A strict-correlation bound on the ground state of five electrons hopping on 12 sites of a square lattice

A finite lattice model has five spin-polarized electrons, at most one per site. The sites are A (1,0), B (2,0), C (0,1), D (1,1), E (2,1), F (3,1), G (4,1), H (0,2), J (2,2), K (3,2), L (0,3), M (1,3):

    A B
  C D E F G
  H   J K
  L M

The Coulomb pair energy 120/r is rounded to w = 120, 85, 60, 54, 42, 40, 38, 33, 30, 29, 27 at squared distances r² = 1, 2, 4, 5, 8, 9, 10, 13, 16, 17, 20. A trap 24r² around E gives the rounded site energies v = A 48, B 24, C 96, D 24, E 0, F 24, G 96, H 120, J 24, K 48, L 192, M 120. With n_i counting the particles on site i, the Hamiltonian is Ĥ = T + Σ v_i n_i + W, where W is the total repulsion and T hops with amplitude −t = −30 along the bonds AB, AD, BE, CD, CH, DE, EF, EJ, FG, FK, HL, JK, LM. E₀ is its lowest eigenvalue.

Bounds are rounded outwards (lower ones down, upper ones up). Gaps come from the printed numbers.

The pair energies are
    B  C   D   E   F   G   H   J   K   L   M
A 120 85 120  85  54  38  54  54  42  38  40
B     54  85 120  85  54  42  60  54  33  38
C        120  60  40  30 120  54  38  60  54
D            120  60  40  85  85  54  54  60
E                120  60  54 120  85  42  54
F                    120  38  85 120  33  42
G                         29  54  85  27  33
H                             60  40 120  85
J                                120  54  85
K                                     38  54
L                                        120

Upper bounds. Without hopping, the best configuration (list of occupied sites) is BDGKM, with repulsion 85 + 54 + 54 + 38 + 40 + 54 + 60 + 85 + 33 + 54 = 557 and site energy 312, so E₀ ≤ 869. A trial vector from diagonalizing 792 states gives E₀ ≤ 715.56, with ⟨n⟩ = A 0.27, B 0.72, C 0.43, D 0.47, E 0.16, F 0.39, G 0.64, H 0.22, J 0.48, K 0.40, L 0.29, M 0.53. Gaps are relative to the 153.44 that hopping gains.

Lower bounds. For any potential u, Ĥ = (T + Σ (v_i + u_i) n_i) + (W − Σ u_i n_i). The first part describes free fermions, and is at least the sum of its lowest filled levels, which are rounded down here. The second is classical, and is at least its minimum over the 792 configurations.
1. Take u = 0. The filled levels sum to −58.06 − 11.31 + 17.50 + 18.54 + 30.96 = −2.37. The classical minimum is 473, at BCGKL. So E₀ ≥ 470.63 (gap 160%).
2. Take u = −v, which leaves bare hopping. The filled levels sum to −77.13 − 53.37 − 44.23 − 24.05 − 19.24 = −218.02. The classical minimum is 557 + 312 = 869, at BDGKM. So E₀ ≥ 650.98 (gap 42%).
3. Take the mean field of the trial occupations, Σ_{j≠i} w_ij ⟨n_j⟩, rounded and shifted: u = (96, 43, 47, 113, 192, 117, 0, 74, 101, 84, 24, 23). The filled levels sum to 45.58 + 71.64 + 93.78 + 98.25 + 129.50 = 438.75. The classical minimum is 626 − 502 = 124, at AEFHM (tied with AEHKM). So E₀ ≥ 562.75 (gap 99.59%).
4. Maximize over u, which is Kohn–Sham theory with the strictly correlated functional, and round: u = (91, 95, 62, 138, 146, 130, 40, 50, 110, 84, 0, 39). The filled levels sum to 64.66 + 90.65 + 115.92 + 119.02 + 135.46 = 525.71. The classical minimum is 539 − 378 = 161, at ACEGM (tied with ACFJM, AEGHK, BCFJL, BCFJM, BDFJL, BDGHJ, BDGHK and BDGKM). So E₀ ≥ 686.71 (gap 19%).

Before u is rounded, mixtures of the free ground states and of the classical minima share one density, A 0.29, B 0.71, C 0.42, D 0.43, E 0.28, F 0.39, G 0.61, H 0.32, J 0.49, K 0.38, L 0.29, M 0.39 (uncertified). The determinant of the filled levels is itself a trial state, with energy at most 726.0. The gap of 28.85 has two sources: the trial vector lies 6.97 above step 4's sum of levels and 21.88 above its classical minimum. Eight of the vector's likeliest configurations are
configuration | repulsion W | Σu | W − Σu above its minimum | probability
BDGKM | 557 | 396 | 0 | 0.045
BCGJM | 516 | 346 | 9 | 0.042
BDGJM | 594 | 422 | 11 | 0.039
BCGKM | 494 | 320 | 13 | 0.038
BCFJM | 597 | 436 | 0 | 0.032
BDGJL | 546 | 383 | 2 | 0.031
BDGKL | 524 | 357 | 6 | 0.029
BDGHJ | 594 | 433 | 0 | 0.025

Changing the hopping, with u optimized anew and each gap relative to that hopping's gain:
t | E₀ ≥, with u = 0 | E₀ ≥, best u | E₀ ≤ | gap
2 | 568.2 | 864.32 | 867.44 | 200%
8 | 557.6 | 831.89 | 847.23 | 70%
20 | 515.1 | 754.77 | 780.13 | 29%
30 | 470.6 | 686.71 | 715.56 | 19%
80 | 202.4 | 334.13 | 367.27 | 6.6%
200 | −641.2 | −532.45 | −496.70 | 2.6%